CO₃²⁹⁺ as an irregular planar cluster: a lower bound from the local energy of a combination of Slater functions

An electron moves around these fixed nuclei, with positions (x, y, z) in bohr:
  1: charge 6 at (0.04, 0.1, 0)
  2: charge 8 at (−0.02, −0.01, 0)
  3: charge 8 at (0.15, −0.02, 0)
  4: charge 8 at (−0.13, 0, 0)
E is the ground-state energy. In atomic units, without the constant repulsion between the nuclei, H = −∇²/2 + V, where V is the sum over the nuclei of −(charge)/(distance from the nucleus). Write Δ for ∇².
A variational calculation with many Gaussians gives E ≈ −181.0 (computed). The task is to prove a lower bound without a basis set.

Terms that are alike share a coefficient, and are written as sums:
  Σ is over all the nuclei
  Σ_A is over nucleus 1
  Σ_B is over nucleus 2
  Σ_C is over nucleus 3
  Σ_D is over nucleus 4
  Σ_K is over the pair (2, 4), 0.11 apart
  Σ_L is over the pair (1, 2), 0.13 apart
  Σ_M is over the pair (1, 3), 0.16 apart
  Σ_N is over the pair (2, 3), 0.17 apart
Inside a sum, a is the electron's distance from the first nucleus and b from the second. So |∇a| = 1 and Δa = 2/a, and c = ∇a·∇b is the cosine of the angle between the directions to the two nuclei. Also r² = x² + y² + z².

For a positive function P, which may have cusps but no kink across a surface, the local energy of φ = P is
  W = Hφ/φ = V − ΔP/(2P).
For any state ψ, integration by parts gives ⟨ψ|H − W|ψ⟩ = ∫|∇ψ − ψ∇φ/φ|²/2 ≥ 0, so E ≥ inf W (Barta's inequality). If P is a linear combination of fixed functions, W ≥ a given bound is one linear constraint on the coefficients for each point, so the best bound comes from linear programs, and needs no integrals. Only a few constraints are active. Adding a multiple of f to P changes W at the rate ((V − W)f − Δf/2)/P. The sum of these rates, weighted by the active constraints' Lagrange multipliers, is the rate at which the best bound starts to change, so it gives the coefficient's sign. The exception is an f that outgrows P far away, as a negative coefficient would then make P negative. Limits are for ε → 0⁺. Where W diverges, the constraint is that its leading coefficient is not negative, and the rates are those of that coefficient. The rates use the printed coefficients. Multipliers and optimized values are only computed. The multipliers add up to 1, apart from those where W diverges, and negligible ones are left out. “Proved” means that P > 0 and W ≥ the bound were verified for all configurations by interval arithmetic on boxes, with 1/r as a coordinate far away, and with each pole bounded through its coefficient. Proved bounds are rounded down, and the gaps and their percentages come from the bounds and E as printed.

Far away, W tends to −k²/2 if P falls off as exp(−kr), so the bound can only approach E if k ≤ √(−2E) ≈ 19.0. Start with equal orbitals on all the nuclei, P = Σ(exp(−18a)). At a nucleus, W has a pole with coefficient 18/P minus the charge. For one nucleus of each kind:
  nucleus 1: P ≈ 1.187, coefficient 9.164
  nucleus 2: P ≈ 1.288, coefficient 5.975
  nucleus 3: P ≈ 1.106, coefficient 8.275
  nucleus 4: P ≈ 1.172, coefficient 7.358
No pole is negative, and E ≥ −254 is proved, which leaves a gap of 73 to the computed E. W is lowest at (0.06, 0.01, 0), 0.082 from nucleus 2, which is constraint (1).

Each new term comes from a scan of simple ones, with exponents and constants sized from the variational calculation. Every candidate in turn is added, with all the coefficients roughly optimized, and is set aside if that fails or makes them very large. One of the rest is picked by how close its bound comes to the computed E, with a penalty for a long formula. The other candidates shown are sampled afterwards, favouring those that gain, but leaving out any that beat it or nearly tie. Pairs of the candidates shown are tried too, though some may be skipped. A pair is kept only if it looks clearly better than those tried that include the term picked and have no tiny coefficient. The search also tries dropping a term that it added earlier. These tries are reported only when they are adopted.

Round 1. About 150 candidates are tried for a term βf, including these:
  f = Σ_M(ab exp(−9a − 9b)), Δf = Σ_M((2a/b + 2b/a − 18a(2 + c) − 18b(2 + c) + 2c + 162ab(1 + c)) exp(−9a − 9b)). It outgrows P far away, so β ≥ 0.
  f = exp(−30√(0.03 + r²)), Δf = (900r²/(0.03 + r²) + 30r²/((0.03 + r²)√(0.03 + r²)) − 90/√(0.03 + r²)) exp(−30√(0.03 + r²)).
  f = Σ_L((b − a) exp(−18b)), Δf = Σ_L((−2/a + 2/b − 72 + 36a/b − 324a + 324b + 36c) exp(−18b)).
  f = Σ_A(exp(−18a)/(0.1 + a)), Δf = Σ_A((−36/(a(0.1 + a)) + 324/(0.1 + a) − 2/(a(0.1 + a)²) + 36/(0.1 + a)² + 2/(0.1 + a)³) exp(−18a)).
  f = Σ_K(exp(−18a)/(0.1 + b)), Δf = Σ_K((−36/(a(0.1 + b)) + 324/(0.1 + b) − 2/(b(0.1 + b)²) + 36c/(0.1 + b)² + 2/(0.1 + b)³) exp(−18a)).
  f = Σ_A(exp(−18a)), Δf = Σ_A((324 − 36/a) exp(−18a)).
With all the coefficients optimized again:
  f | rate at (1) | best β | bound
  Σ_M(ab exp(−9a − 9b)) | 0.11 | 110 | −247
  exp(−30√(0.03 + r²)) | 0.98 | 57 | −222
  Σ_L((b − a) exp(−18b)) | 6.1 | 2.4 | −241
  Σ_A(exp(−18a)/(0.1 + a)) | −100 | −0.049 | −248
  Σ_K(exp(−18a)/(0.1 + b)) | −41 | −0.037 | −252
  Σ_A(exp(−18a)) | −0.45 | no gain (meaning under about 1% of what is left to gain)
Keep exp(−30√(0.03 + r²)), so that P = Σ(exp(−18a)) + β exp(−30√(0.03 + r²)).
With β = 60, E ≥ −223 is proved, which leaves a gap of 42.
At the optimum, the active constraints are:
  (1) (0.02, −0.02, 0.22), 0.22 from nucleus 2: multiplier 0.51
  (2) (0.09, 0.03, 0), 0.078 from nucleus 3: multiplier 0.49

Round 2. About 150 candidates are tried for a term γf, including these:
  f = Σ_L(exp(−9a − 9b)/(a + b)), Δf = Σ_L((−18/(a(a + b)) − 18/(b(a + b)) + 162(1 + c)/(a + b) − 2/(a(a + b)²) − 2/(b(a + b)²) + 36(1 + c)/(a + b)² + 4(1 + c)/(a + b)³) exp(−9a − 9b)).
  f = Σ_K((a − b)² exp(−9a − 9b)), Δf = Σ_K((4(a − b)/a − 18(a − b)²/a − 4(a − b)/b − 18(a − b)²/b + 4(1 − c) + 162(1 + c)(a − b)²) exp(−9a − 9b)).
  f = Σ_B(a exp(−18a)), Δf = Σ_B((2/a − 72 + 324a) exp(−18a)). It outgrows P far away, so γ ≥ 0.
  f = Σ_N(exp(−14.4a − 3.6b)), Δf = Σ_N((−28.8/a − 7.2/b + 12.96(17 + 8c)) exp(−14.4a − 3.6b)).
  f = r² exp(−18√(0.03 + r²)), Δf = (6 + 324r⁴/(0.03 + r²) + 18r⁴/((0.03 + r²)√(0.03 + r²)) − 126r²/√(0.03 + r²)) exp(−18√(0.03 + r²)). It outgrows P far away, so γ ≥ 0.
With all the coefficients optimized again:
  f | rates at (1), (2) | weighted sum | best γ | bound
  Σ_L(exp(−9a − 9b)/(a + b)) | −21, −53 | −37 | −0.017 | −222
  Σ_K((a − b)² exp(−9a − 9b)) | −0.014, −0.017 | −0.015 | −55 | −222
  Σ_B(a exp(−18a)) | 5.4, 0.34 | 2.9 | 3.2 | −218
  Σ_N(exp(−14.4a − 3.6b)) | 8.3, 5.6 | 7.0 | no gain
  r² exp(−18√(0.03 + r²)) | 0.75, −0.040 | 0.36 | 21 | −219
Keep Σ_B(a exp(−18a)), so that P = Σ(exp(−18a)) + β exp(−30√(0.03 + r²)) + γ Σ_B(a exp(−18a)).
With γ = 3 and β = 100, E ≥ −219 is proved, which leaves a gap of 38.
At the optimum, the active constraints are:
  (1) (0.11, 0.05, 0), 0.081 from nucleus 3: multiplier 0.96
  (2) (0.08, 0.03, 0.2), 0.22 from nuclei 1 and 3: multiplier 0.04
  (3) (ε − 0.02, −0.01, 0), on nucleus 2: the coefficient of 1/ε in W, multiplier 0.17

Round 3. About 140 candidates are tried for a term δf, including these:
  f = Σ_C(exp(−18a)/(0.1 + a)), Δf = Σ_C((−36/(a(0.1 + a)) + 324/(0.1 + a) − 2/(a(0.1 + a)²) + 36/(0.1 + a)² + 2/(0.1 + a)³) exp(−18a)).
  f = Σ_K((a − b)² exp(−9a − 9b)).
  f = Σ_N(exp(−18a)/(0.3 + b)), Δf = Σ_N((−36/(a(0.3 + b)) + 324/(0.3 + b) − 2/(b(0.3 + b)²) + 36c/(0.3 + b)² + 2/(0.3 + b)³) exp(−18a)).
  f = x² exp(−18√(0.01 + r²))/(0.01 + r²), Δf = (2/(0.01 + r²) − 126x²/((0.01 + r²)√(0.01 + r²)) − 14x²/(0.01 + r²)² + 324r²x²/(0.01 + r²)² + 90r²x²/((0.01 + r²)²√(0.01 + r²)) + 8r²x²/(0.01 + r²)³) exp(−18√(0.01 + r²)).
  f = Σ_M(a² exp(−18b)), Δf = Σ_M((6 − 36a²/b + 324a² − 72ac) exp(−18b)). It outgrows P far away, so δ ≥ 0.
With all the coefficients optimized again:
  f | rates at (1), (2), (3) | weighted sum | best δ | bound
  Σ_C(exp(−18a)/(0.1 + a)) | −69, −26, −0.78 | −67 | −0.040 | −217
  Σ_K((a − b)² exp(−9a − 9b)) | −0.020, 0.0020, 0.047 | −0.011 | no gain
  Σ_N(exp(−18a)/(0.3 + b)) | −12, −3.8, 11 | −9.8 | −0.066 | −218
  x² exp(−18√(0.01 + r²))/(0.01 + r²) | 7.9, −0.41, −0.027 | 7.6 | 1.1 | −210
  Σ_M(a² exp(−18b)) | −1.8, 0.63, −0.0033 | −1.7 | no gain
Keep x² exp(−18√(0.01 + r²))/(0.01 + r²), so that P = Σ(exp(−18a)) + β exp(−30√(0.03 + r²)) + γ Σ_B(a exp(−18a)) + δx² exp(−18√(0.01 + r²))/(0.01 + r²).
With δ = 1.1, γ = 4.9 and β = 64, E ≥ −211 is proved, which leaves a gap of 30.
At the optimum, the active constraints are:
  (1) (0.11, 0.05, 0), 0.081 from nucleus 3: multiplier 0.39
  (2) (0.05, 0.06, 0.18), 0.18 from nucleus 1: multiplier 0.38
  (3) (0, 0.04, 0), 0.054 from nucleus 2: multiplier 0.23
  (4) (ε − 0.02, −0.01, 0), on nucleus 2: the coefficient of 1/ε in W, multiplier 1.5

Round 4. So far k = 18. Try other values in P = Σ(exp(−ka)) + β exp(−30√(0.03 + r²)) + γ Σ_B(a exp(−ka)) + δx² exp(−k√(0.01 + r²))/(0.01 + r²), optimizing the coefficients for each:
  k = 13: −244.6
  k = 15: −217.2
  k = 16: −208.9
  k = 17: −207.9
  k = 18: −209.6
  k = 19: −214.9
Keep k = 17, so that P = Σ(exp(−17a)) + β exp(−30√(0.03 + r²)) + γ Σ_B(a exp(−17a)) + δx² exp(−17√(0.01 + r²))/(0.01 + r²).
With δ = 1.1, γ = 2.3 and β = 84, E ≥ −209 is proved, which leaves a gap of 28.
At the optimum, the active constraints are:
  (1) (−0.08, 0.01, 0), 0.051 from nucleus 4: multiplier 0.38
  (2) (0.02, 0.04, 0.19), 0.20 from nuclei 1 and 2: multiplier 0.32
  (3) (−0.009, 0.021, 0), 0.033 from nucleus 2: multiplier 0.3

Round 5. About 140 candidates are tried for a term ηf, including these:
  f = Σ_M((a − b) exp(−17a)), Δf = Σ_M((2/a − 2/b − 68 + 34b/a + 289a − 289b + 34c) exp(−17a)).
  f = Σ_M((b² − a²) exp(−30b)), Δf = Σ_M((60a²/b − 180b − 900a² + 120ac + 900b²) exp(−30b)).
  f = Σ_K((a − b)² exp(−8.5a − 8.5b)), Δf = Σ_K((4(a − b)/a − 17(a − b)²/a − 4(a − b)/b − 17(a − b)²/b + 4(1 − c) + 144.5(1 + c)(a − b)²) exp(−8.5a − 8.5b)).
  f = Σ_D(a² exp(−30a)), Δf = Σ_D((6 − 180a + 900a²) exp(−30a)).
  f = Σ_N(b² exp(−17a)), Δf = Σ_N((6 − 34b²/a + 289b² − 68bc) exp(−17a)). It outgrows P far away, so η ≥ 0.
  f = Σ_L(exp(−8.5a − 8.5b)), Δf = Σ_L((−17/a − 17/b + 144.5(1 + c)) exp(−8.5a − 8.5b)).
  f = Σ_L(exp(−8.5a − 17b)), Δf = Σ_L((−17/a − 34/b + 361.25 + 289c) exp(−8.5a − 17b)).
With all the coefficients optimized again:
  f | rates at (1), (2), (3) | weighted sum | best η | bound
  Σ_M((a − b) exp(−17a)) | 1.1, 0.72, 2.8 | 1.5 | 0.88 | −206.6
  Σ_M((b² − a²) exp(−30b)) | −0.0056, 0.0068, −0.0031 | −0.00088 | no gain
  Σ_K((a − b)² exp(−8.5a − 8.5b)) | −1.1, −0.015, 0.56 | −0.25 | −2.9 | −207.1
  Σ_D(a² exp(−30a)) | 0.0048, −0.016, −0.034 | −0.013 | no gain
  Σ_N(b² exp(−17a)) | 0.92, 0.77, 0.31 | 0.69 | 1.9 | −206.6
  Σ_L(exp(−8.5a − 8.5b)) | −9.7, 5.9, 32 | 7.8 | 0.97 | −202.9
  Σ_L(exp(−8.5a − 17b)) | −6.8, −4.0, 63 | 15 | 0.51 | −203.9
Keep Σ_L(exp(−8.5a − 8.5b)), so that P = Σ(exp(−17a)) + β exp(−30√(0.03 + r²)) + γ Σ_B(a exp(−17a)) + δx² exp(−17√(0.01 + r²))/(0.01 + r²) + η Σ_L(exp(−8.5a − 8.5b)).
With η = 1, δ = 2.5, γ = 3.6 and β = 60, E ≥ −204 is proved, which leaves a gap of 23.
At the optimum, the active constraints are:
  (1) (−0.084, 0.003, 0), 0.046 from nucleus 4: multiplier 0.43
  (2) (0.01, 0.02, 0.15), 0.16 from nucleus 2: multiplier 0.35
  (3) (0, 0.001, 0.024), 0.033 from nucleus 2: multiplier 0.22

Round 6. About 140 candidates are tried for a term ζf, including these:
  f = Σ_A(exp(−17a)/(0.3 + a)), Δf = Σ_A((−34/(a(0.3 + a)) + 289/(0.3 + a) − 2/(a(0.3 + a)²) + 34/(0.3 + a)² + 2/(0.3 + a)³) exp(−17a)).
  f = Σ_L(exp(−13.6a − 3.4b)), Δf = Σ_L((−27.2/a − 6.8/b + 11.56(17 + 8c)) exp(−13.6a − 3.4b)).
  f = Σ_K((a + b) exp(−8.5a − 8.5b)), Δf = Σ_K((2/a − 17(a + b)/a + 2/b − 17(a + b)/b − 34(1 + c) + 144.5(1 + c)(a + b)) exp(−8.5a − 8.5b)).
  f = Σ_D(a exp(−30a)), Δf = Σ_D((2/a − 120 + 900a) exp(−30a)).
With all the coefficients optimized again:
  f | rates at (1), (2), (3) | weighted sum | best ζ | bound
  Σ_A(exp(−17a)/(0.3 + a)) | −25, −11, −53 | −26 | −0.19 | −198.0
  Σ_L(exp(−13.6a − 3.4b)) | −10, 1.5, −7.8 | −5.5 | −1.3 | −199.9
  Σ_K((a + b) exp(−8.5a − 8.5b)) | −5.5, 2.8, −1.6 | −1.7 | −0.94 | −201.6
  Σ_D(a exp(−30a)) | 1.8, −0.18, −0.41 | 0.62 | 3.7 | −201.8
Keep Σ_A(exp(−17a)/(0.3 + a)), so that P = Σ(exp(−17a)) + β exp(−30√(0.03 + r²)) + γ Σ_B(a exp(−17a)) + δx² exp(−17√(0.01 + r²))/(0.01 + r²) + η Σ_L(exp(−8.5a − 8.5b)) + ζ Σ_A(exp(−17a)/(0.3 + a)).
With ζ = −0.19, η = 0.7, δ = 2.1, γ = 4.5 and β = 50, E ≥ −198.5 is proved, which leaves a gap of 18.

Round 7. About 140 candidates are tried for a term κf, including these:
  f = Σ_L((b − a) exp(−17b)), Δf = Σ_L((−2/a + 2/b − 68 + 34a/b − 289a + 289b + 34c) exp(−17b)).
  f = Σ_K(a² exp(−17b)), Δf = Σ_K((6 − 34a²/b + 289a² − 68ac) exp(−17b)). It outgrows P far away, so κ ≥ 0.
  f = Σ_A(a exp(−17a)), Δf = Σ_A((2/a − 68 + 289a) exp(−17a)).
  f = Σ_K(exp(−30a − 30b)), Δf = Σ_K((−60/a − 60/b + 1800(1 + c)) exp(−30a − 30b)).
  f = Σ_K(a exp(−17b)), Δf = Σ_K((2/a − 34a/b + 289a − 34c) exp(−17b)).
With all the coefficients optimized again:
  f | best κ | bound
  Σ_L((b − a) exp(−17b)) | −0.30 | −197.7
  Σ_K(a² exp(−17b)) | no gain
  Σ_A(a exp(−17a)) | no gain
  Σ_K(exp(−30a − 30b)) | 0.41 | −195.6
  Σ_K(a exp(−17b)) | −0.83 | −195.1
Keep Σ_K(a exp(−17b)), so that P = Σ(exp(−17a)) + β exp(−30√(0.03 + r²)) + γ Σ_B(a exp(−17a)) + δx² exp(−17√(0.01 + r²))/(0.01 + r²) + η Σ_L(exp(−8.5a − 8.5b)) + ζ Σ_A(exp(−17a)/(0.3 + a)) + κ Σ_K(a exp(−17b)).
With κ = −0.8, ζ = −0.2, η = 1.1, δ = 2, γ = 5.4 and β = 37, E ≥ −195.3 is proved, which leaves a gap of 14.

So far, P = Σ(exp(−17a)) + 37 exp(−30√(0.03 + r²)) + 5.4 Σ_B(a exp(−17a)) + 2x² exp(−17√(0.01 + r²))/(0.01 + r²) + 1.1 Σ_L(exp(−8.5a − 8.5b)) − 0.2 Σ_A(exp(−17a)/(0.3 + a)) − 0.8 Σ_K(a exp(−17b))
gives E ≥ −195.3. The gap is 7.9% of the binding energy, −E.

The search went further. Those steps are left out, as each gained little or was not proved, but they did lead to a better bound. The best one proved is E ≥ −193.8, which leaves a gap of 13, and comes from
  P = Σ(exp(−17a)) + 63 exp(−30√(0.03 + r²)) + 2.9 Σ_B(a exp(−17a)) + 2.4x² exp(−17√(0.01 + r²))/(0.01 + r²) + 1.1 Σ_L(exp(−8.5a − 8.5b)) − 0.19 Σ_A(exp(−17a)/(0.3 + a)) − 2 Σ_K(a exp(−17b)) + 6 Σ_L((a + b)² exp(−8.5a − 8.5b)).